Boundary terms in a cluster bound for the extended Hubbard model on the zigzag ladder at n = 7/8

Spin-½ electrons move on an infinite one-dimensional lattice. The bonds are of two types:
  α (first neighbours): j–(j+1), with t = 1
  β (second neighbours): j–(j+2), with t = −1
Each site has four bonds.

  H = Σ_bonds [−t T_ij + V n_i n_j] + Σ_sites U d_i,

with T_ij = Σ_σ (c†_iσ c_jσ + h.c.), n_i = n_i↑ + n_i↓ and d_i = n_i↑ n_i↓. Here V = 0.5 and U = 2. There are n = 7/8 electrons per site, and e is the ground-state energy per site.

Take 6 consecutive sites, numbered 1 to 6. Which equalities between the means of equivalent operators raise its lower bound on e most, once the weights of H's own terms are optimized?

Bounds are rounded outwards (lower ones down, upper ones up). Gaps and percentages come from the printed numbers.

Averaging a ground state over the lattice's symmetries keeps its energy and gives equivalent terms equal means. So if a cluster operator h has the same total coefficient, for each type of term, as one cell of H − μ Σ n_i, then e − 0.875μ = ⟨h⟩, which is at least the lowest level λ of h over all sectors of particle number and Sᶻ. Each bound has its own best μ, and a cluster's means refer to a mixture of the lowest states of h with the right density. The cluster has the bonds α 12 23 34 45 56, β 13 24 35 46. Equal weights give
  h = −0.2(T_12 + T_23 + T_34 + T_45 + T_56) + 0.25(T_13 + T_24 + T_35 + T_46) + (1/3)(d_1 + d_2 + d_3 + d_4 + d_5 + d_6) + 0.1(n_1 n_2 + n_2 n_3 + n_3 n_4 + n_4 n_5 + n_5 n_6) + 0.125(n_1 n_3 + n_2 n_4 + n_3 n_5 + n_4 n_6) − μ[(1/6)(n_1 + n_2 + n_3 + n_4 + n_5 + n_6)],
and e ≥ −0.7989 at μ ≈ 1.56. The largest sector has 400 states. Some of the means that should agree are (uncertified)
  d_1 0.183, d_2 0.147, d_3 0.128;
  T_12 0.825, T_23 0.354, T_34 −0.042;
  n_1 n_2 0.748, n_2 n_3 0.638, n_3 n_4 0.595;
  T_13 −1.129, T_24 −1.357;
  n_1 n_3 0.602, n_2 n_4 0.456;
  n_1 0.989, n_2 0.860, n_3 0.775.
The optimized weights, at μ = 1.94, round to
  h = −0.23(T_12 + T_56)/2 − 0.49(T_23 + T_45)/2 − 0.28 T_34 + 0.53(T_13 + T_46)/2 + 0.47(T_24 + T_35)/2 + 0.48(d_2 + d_5)/2 + 1.52(d_3 + d_4)/2 − 0.01(n_1 n_2 + n_5 n_6)/2 + 0.29(n_2 n_3 + n_4 n_5)/2 + 0.22 n_3 n_4 + 0.06(n_1 n_3 + n_4 n_6)/2 + 0.44(n_2 n_4 + n_3 n_5)/2 + 0.14(n_1 + n_6)/2 − 0.82(n_2 + n_5)/2 − 1.26(n_3 + n_4)/2.
With 0, 1, 2, … electrons the lowest levels are about 0.00, −0.98, −1.67, −2.09, −2.393, −2.392, −2.392, −2.380, −2.29, −1.87, −1.27, 0.25, 2.12. The proved minimum gives e ≥ −2.3930 + 1.94 × 0.875 = −0.6955. A separate certificate, not shown, has less rounded coefficients, and its own minimum over all particle numbers gives −0.6943.

Upper bounds come from trial states. Uncorrelated sites, filled at random so as to minimize just the on-site terms, have energy 49/64. A Hartree–Fock state with no appreciable local spins and about equal densities on all sites gives e ≤ −0.4404. Matrix-product states of bond dimension 16, 40 and 100 give e ≤ −0.4018, −0.4562 and −0.4758. A gap is the distance from a lower bound to −0.4758, relative to the energy 49/64 + 0.4758 ≈ 1.2414 gained over the uncorrelated sites.

If operators F and G are equivalent in the lattice, a multiple of F − G may be added to h, and the best one forces ⟨F⟩ = ⟨G⟩. Below, operators are averaged over the permutations generated by (1 6)(2 5)(3 4). We write S_i for the spin at i, X_ij = Σ_σ (c†_iσ c_jσ + h.c.) n_i,−σ, Y_ij = Σ_σ (c†_iσ c_jσ + h.c.)(n_i,−σ − n_j,−σ)², S_ij = ½ c†_i σ c_j + h.c. (σ being the Pauli matrices) and R_kij = c†_k↑ c†_k↓ (c_i↓ c_j↑ + c_j↓ c_i↑) + h.c. For the five types of operator whose means disagree most, among simple ones on up to three orbitals, imposing just the most violated relation gives
  T_14 − T_25, with mean 0.578: e ≥ −0.6274;
  n_3 T_14 − n_3 T_25, with mean 0.513: e ≥ −0.6283;
  n_2 T_36 − n_1 T_25, with mean 0.499: e ≥ −0.6515;
  Y_14 − Y_25, with mean 0.439: e ≥ −0.6513;
  X_36 − X_25, with mean 0.233: e ≥ −0.6642.
Each step below makes such trials and keeps the best, reoptimizing all coefficients.
step | F | G | ⟨F⟩, ⟨G⟩ before | both after | lower bound | its rise as a share of the starting gap
1 | T_14 | T_25 | −0.513, −1.091 | −0.581 | −0.6274 | 31%
2 | S_1·S_34 | S_2·S_45 | −0.135, −0.291 | −0.163 | −0.6237 | 1.7%
3 | X_21 | X_23 | 0.210, 0.104 | 0.118 | −0.6221 | 0.7%
4 | X_34 | X_23 | 0.175, 0.118 | 0.163 | −0.6171 | 2.3%
5 | n_2 T_34 | n_3 T_45 | 0.566, 0.509 | 0.518 | −0.6142 | 1.3%
6 | n_1 T_34 | n_2 T_45 | 0.281, 0.209 | 0.259 | −0.6128 | 0.6%
7 | R_312 | R_234 | −0.102, −0.134 | −0.116 | −0.6119 | 0.4%
8 | n_3 T_14 | n_2 T_14 | −0.384, −0.415 | −0.388 | −0.6116 | 0.1%
9 | X_34 | X_32 | 0.160, 0.137 | 0.153 | −0.6106 | 0.5%
10 | R_256 | R_145 | −0.021, −0.054 | −0.052 | −0.6104 | 0.1%
11 | X_13 | X_35 | −0.458, −0.482 | −0.478 | −0.6099 | 0.2%
12 | S_3·S_12 | S_1·S_23 | 0.097, 0.074 | 0.092 | −0.6098 | 0.05%

At step 4 the largest mismatch, 0.078 between Y_14 and Y_25, would have gained 0.0017, against 0.0050 for the one kept.

Optimizing the weights of H's terms imposes 10 relations and gives −0.6943. Whole families, with P_ij = c†_i↑ c†_i↓ c_j↓ c_j↑ + h.c., add to that:
family | more relations | lower bound | share of that gap closed
+ n_k T_ij | 14 | −0.6209 | 34%
+ T_ij | 1 | −0.6274 | 31%
+ S_k·S_ij | 14 | −0.6389 | 25%
+ X_ij | 10 | −0.6467 | 22%
+ R_kij | 14 | −0.6497 | 20%
+ Y_ij | 4 | −0.6498 | 20%
+ d_k T_ij | 14 | −0.6499 | 20%
+ n_k S_i·S_j | 14 | −0.6597 | 16%
+ S_i·S_j | 4 | −0.6619 | 15%
+ d_k S_i·S_j | 14 | −0.6736 | 9.5%
+ P_ij | 4 | −0.6782 | 7.4%
+ n_i n_j | 1 | −0.6843 | 4.6%
+ n_k n_i n_j | 4 | −0.6862 | 3.7%
+ n_i d_j | 10 | −0.6887 | 2.6%
+ d_i d_j | 4 | −0.6932 | 0.5%
+ the families on up to two orbitals together | 38 | −0.6131 | 37%
+ the families on up to three orbitals together | 126 | −0.6068 | 40%
The first eight families' largest mismatches at the optimized weights are n_3 T_14 −0.331 against n_3 T_25 −0.844; T_14 −0.513 against T_25 −1.091; S_1·S_34 −0.138 against S_2·S_45 −0.303; X_36 −0.238 against X_25 −0.471; R_245 0.285 against R_356 0.123; Y_14 −0.259 against Y_25 −0.698; d_2 T_14 −0.035 against d_3 T_25 −0.119; n_2 S_3·S_6 −0.027 against n_1 S_2·S_5 −0.150.
The last row took 25 s from a warm start, and the twelve chosen relations reach 97% of its gain over their starting point.

The gap 0.1310 of the best bound splits among the terms of H by the difference of their uncertified means:
term | coefficient per site | mean in the bound | in the best trial state | part of the gap
d_i | 2 | 0.1429 | 0.1464 | 0.007
T_ij on α bonds | −1 | 0.4488 | 0.4684 | −0.020
n_i n_j on α bonds | 0.5 | 0.7191 | 0.7195 | 0.0002
T_ij on β bonds | 1 | −1.1157 | −0.9851 | 0.131
n_i n_j on β bonds | 0.5 | 0.6247 | 0.6502 | 0.013

Result: −0.6068 ≤ e ≤ −0.4758, a gap of 11%. The lower bound comes from adding the families on up to three orbitals together, by a separate certificate that is not shown. The best mean-field energy found, −0.4404, is too high by 0.0354 to 0.1664.